Bottom of the lowest band, from local energies, in a body-centred tetragonal lattice with space group I4₁/acd

A particle in the infinite continuum has H = −∇² + V, where

V = −10 C₁
C₁ = sin 2x cos y sin z + sin x sin 2y cos z

The coordinates are the phases bᵢ·r of the conventional cell's reciprocal basis, so ∇² = ∂x² + ∂y² + 0.75∂z², with energies in units of ħ²b₁²/2m. Reciprocal vectors G = (h, j, l) have integer entries with h + j + l even, and |G|² = h² + j² + 0.75l². Bound the least energy E₀, which is measured from V's mean.

Bounds are rounded outwards (lower ones down, upper ones up). Percentages come from the printed numbers.

Term by term V ≥ −(10×2) = −20, and subdividing the cell proves V ≥ v = −10.9. To improve on E₀ ≥ −10.9, write H = (∇ + ∇S)†·(∇ + ∇S) + ε, with S real and periodic. Here ε = V + ∇²S − |∇S|² is the local energy of exp(−S). The first term is nonnegative and annihilates exp(−S), so min ε ≤ E₀ ≤ max ε (Barta).

Build S from C₁. Each symmetrized wave C below has −∇²C = tC, so its coefficient in ∇Cᵢ·∇Cⱼ is that in CᵢCⱼ times (tᵢ + tⱼ − t)/2.

wave | t | size at most
C₁ | 5.75 | 2
C₂ = cos 2x − cos 2y | 4 | 2
C₃ = cos x sin y sin 2z | 5 | 1
C₄ = cos 2x cos 2z + cos 2y cos 2z | 7 | 2
C₅ = cos 3x sin y sin 2z − cos x sin 3y sin 2z | 13 | 2
C₆ = cos 4x + cos 4y | 16 | 2
C₇ = cos 4x cos 2z − cos 4y cos 2z | 19 | 2
C₈ = cos 4x cos 2y − cos 2x cos 4y | 20 | 2
C₉ = cos 3x sin 3y sin 2z | 21 | 1
C₁₀ = cos 4x cos 2y cos 2z + cos 2x cos 4y cos 2z | 23 | 2

C₁² = 1/4 − (1/8) C₂ + (1/4) C₃ − (1/8) C₄ − (1/4) C₅ − (1/8) C₆ + (1/8) C₇ − (1/8) C₈ − (1/4) C₉ + (1/8) C₁₀, so |∇C₁|² = 23/16 − (15/32) C₂ + (13/16) C₃ − (9/32) C₄ + (3/16) C₅ + (9/32) C₆ − (15/32) C₇ + (17/32) C₈ + (19/16) C₉ − (23/32) C₁₀

For S = s₁C₁, ε has mean −1.4375 s₁², and its terms include C₁ times −10 − 5.75 s₁.

The coefficient −40/23 would make ∇²S cancel V. Tuned for a term-by-term estimate, S = −0.62 C₁ gives
ε = −0.552575 − 6.435 C₁ + 0.1801875 C₂ − 0.312325 C₃ + 0.1081125 C₄ − 0.072075 C₅ − 0.1081125 C₆ + 0.1801875 C₇ − 0.2042125 C₈ − 0.456475 C₉ + 0.2762875 C₁₀.
The waves add up to at most 15.898 in size, so E₀ ≥ −16.46, which is no better than v.

Tuned for the true minimum, S = −0.96 C₁ gives
ε = −1.3248 − 4.48 C₁ + 0.432 C₂ − 0.7488 C₃ + 0.2592 C₄ − 0.1728 C₅ − 0.2592 C₆ + 0.432 C₇ − 0.4896 C₈ − 1.0944 C₉ + 0.6624 C₁₀.
Subdivision proves −5.26 ≤ ε ≤ 4.9 everywhere.

Since min ε is concave in S, it can be maximized numerically, and then proved by subdivision. The listed waves join S in order of their terms' sizes in the last ε above. The shortfall is measured from the upper end of −3.727 ≤ E₀ ≤ −3.726, which Ritz's method and a Schur complement give in 601 fully symmetric functions (the ground state is positive, so it has that symmetry).

waves in S | rounded coefficient of C₁ | E₀ ≥ | relative shortfall | time
C₁ | −0.96 | −5.26 | 41% | 0.6 s
+ C₉, C₁₀ | −0.94 | −5.22 | 40% | 2.3 s
+ C₂, C₇, C₈ | −1.2 | −4.52 | 21% | 0.7 s
+ C₃, C₄, C₅, C₆ | −1.2 | −4.26 | 14% | 0.7 s
+ 10 more from the previous row's ε | −1.3 | −3.98 | 6.8% | 1.1 s

Add one wave to C₁ and optimize again, for six of the nine others. C₂ with a rounded coefficient of 0.0083 gives E₀ ≥ −5.17 (removing 5.9% of the shortfall), C₈ with −0.0083 gives −5.10 (10%) and C₉ with 0.0068 gives −5.22 (2.6%). C₃, C₇ and C₁₀ each remove little or nothing.

Second-order perturbation theory gives −10²×(1/4)/5.75 ≈ −4.348, which is provably too low, by about 17% of |E₀|.